Which solvable potential comes closest to a potential that changes its power?

In the continuum in three dimensions, H = −∇² + V(r) (ħ = 1, mass ½), with V(r) = 0.5(1 + r²)^(1/4). With n radial nodes, bound the levels (n = 0, ℓ = 3), (n = 1, ℓ = 2), (n = 3, ℓ = 0) and (n = 0, ℓ = 6) by pointwise comparison with solvable potentials. Errors, in brackets, are relative to the kinetic energy.

Bounds are rounded outwards (lower ones down, upper ones up). Errors and the gap come from the printed numbers.

Let U be V plus the centrifugal term. If U − W ≥ c everywhere, min–max puts each level above c plus W's level, and U − W ≤ c puts it below. Each c is proved in interval arithmetic, for rounded parameters. Only some of the forms tried are listed. On each side the last is the best, leaving aside any that barely improves on a simpler one. Errors are measured from the middle of the node count's interval.

For n = 0, ℓ = 3, U = 0.5(1 + r²)^(1/4) + 12/r², and a validated node count gives 1.70381 < E < 1.70382, with a kinetic energy near 0.335.
- The Coulomb form, W = s(s − 1)/r² − b/r, has the level −b²/(2n + 2s)². With s = 4 and b = 4.55: W = 12/r² − 4.55/r and U − W ≥ 1.9795, tightest at r ≈ 7.0. Adding −(4.55/8)² ≈ −0.3235 gives E ≥ 1.656 (14%).
- The Pöschl–Teller form, W = α²s(s − 1)/sinh²(αr) − α²b(b + 1) sech²(αr), has the level −α²(b − s − 2n)² if b > s + 2n. With α = 0.09, s = 3.65 and b = 11.4: W = 0.07834725/sinh²(0.09r) − 1.145016 sech²(0.09r) and U − W ≥ 2.18788, tightest at r ≈ 9.4. Adding −(0.09·7.75)² ≈ −0.48651 gives E ≥ 1.7013 (0.75%).
- From below, the search found no gain from moving s away from 4 in the Coulomb form.
- The oscillator form, W = s(s − 1)/r² + b²r², has the level b(4n + 2s + 1). With s = 4 and b = 0.0756: W = 12/r² + 0.00571536r² and U − W ≤ 1.0545, tightest at r ≈ 7.8. Adding 0.0756·9 ≈ 0.6804 gives E ≤ 1.735 (9.3%).
- The trigonometric Rosen–Morse form, W = s(s − 1)α²/sin²(αr) − bα cot(αr), has the level −b²/(2n + 2s)² + α²(n + s)² inside a wall at π/α. With α = 0.12, s = 5.05 and b = 5.29: W = 0.294516/sin²(0.12r) − 0.6348 cot(0.12r) and U − W ≤ 1.61341, tightest at r ≈ 5.3 and 9.2. Adding 0.606² − (5.29/10.1)² ≈ 0.09291 gives E ≤ 1.7064 (0.77%).
- From above, the search found no gain from moving s away from 4 in the oscillator form.
The gap is 1.5%. This is how far the two best curves lie from U:
r | 3.9 | 5.5 | 7.4 | 9.6 | 12
probability inside r | 2% | 15% | 50% | 85% | 98%
Pöschl–Teller, below | 0.00867 | 0.00077 | 0.00161 | 0.00005 | 0.00894
trigonometric Rosen–Morse, above | 0.01259 | 0.00008 | 0.00100 | 0.00013 | 0.01113

For n = 1, ℓ = 2, U = 0.5(1 + r²)^(1/4) + 6/r², and a validated node count gives 1.79970 < E < 1.79971, with a kinetic energy near 0.354.
- Coulomb, with s = 3 and b = 4.58: W = 6/r² − 4.58/r and U − W ≥ 1.9838, tightest at r ≈ 7.0. Adding −(4.58/8)² ≈ −0.3278 gives E ≥ 1.656 (41%).
- Pöschl–Teller, with α = 0.091, s = 2.68 and b = 11.7: W = 0.0372843744/sinh²(0.091r) − 1.23047379 sech²(0.091r) and U − W ≥ 2.20028, tightest at r ≈ 11. Adding −(0.091·7.02)² ≈ −0.40809 gives E ≥ 1.7921 (2.1%).
- Oscillator, with s = 3 and b = 0.067: W = 6/r² + 0.004489r² and U − W ≤ 1.1412, tightest at r ≈ 9.1. Adding 0.067·11 ≈ 0.7370 gives E ≤ 1.879 (22%).
- Trigonometric Rosen–Morse, with α = 0.13, s = 3.95 and b = 4.39: W = 0.19692725/sin²(0.13r) − 0.5707 cot(0.13r) and U − W ≤ 1.5919, tightest at r ≈ 3.6 and 11. Adding 0.6435² − (4.39/9.9)² ≈ 0.21746 gives E ≤ 1.8094 (2.7%).

For n = 3, ℓ = 0, U = 0.5(1 + r²)^(1/4), and a validated node count gives 1.9931 < E < 1.9932, with a kinetic energy near 0.392.
- Pöschl–Teller, with α = 0.099, s = 0.87 and b = 12: W = −0.0011084931/sinh²(0.099r) − 1.528956 sech²(0.099r) and U − W ≥ 2.2083, tightest at r ≈ 1.2 and 13. Adding −(0.099·5.13)² ≈ −0.2579 gives E ≥ 1.950 (11%).
- Oscillator, with s = 1 and b = 0.0566: W = 0.00320356r² and U − W ≤ 1.2752, tightest at r ≈ 11. Adding 0.0566·15 ≈ 0.8490 gives E ≤ 2.125 (34%).
- Trigonometric Rosen–Morse, with α = 0.13, s = 2.29 and b = 3.5: W = 0.04992429/sin²(0.13r) − 0.455 cot(0.13r) and U − W ≤ 1.7043, tightest at r ≈ 2.0 and 14. Adding 0.6877² − (3.5/10.58)² ≈ 0.3635 gives E ≤ 2.068 (19%).

For n = 0, ℓ = 6, U = 0.5(1 + r²)^(1/4) + 42/r², and a validated node count gives 2.100788 < E < 2.100789, with a kinetic energy near 0.417.
- Coulomb, with s = 7 and b = 8.97: W = 42/r² − 8.97/r and U − W ≥ 2.4771, tightest at r ≈ 11. Adding −(8.97/14)² ≈ −0.4105 gives E ≥ 2.066 (8.3%).
- Pöschl–Teller, with α = 0.058, s = 6.35 and b = 19.9: W = 0.11428349/sinh²(0.058r) − 1.39912124 sech²(0.058r) and U − W ≥ 2.717433, tightest at r ≈ 14. Adding −(0.058·13.55)² ≈ −0.617639 gives E ≥ 2.09979 (0.24%).
- Oscillator, with s = 7 and b = 0.0568: W = 42/r² + 0.00322624r² and U − W ≤ 1.2722, tightest at r ≈ 11. Adding 0.0568·15 ≈ 0.8520 gives E ≤ 2.125 (5.8%).
- Trigonometric Rosen–Morse, with α = 0.076, s = 8.82 and b = 10.6: W = 0.3983845824/sin²(0.076r) − 0.8056 cot(0.076r) and U − W ≤ 2.0136, tightest at r ≈ 9.0 and 14. Adding 0.67032² − (10.6/17.64)² ≈ 0.08824 gives E ≤ 2.1019 (0.27%).

By these comparisons, the step from (n = 0, ℓ = 3) up to (n = 1, ℓ = 2) is between 0.085 and 0.109, which proves their order.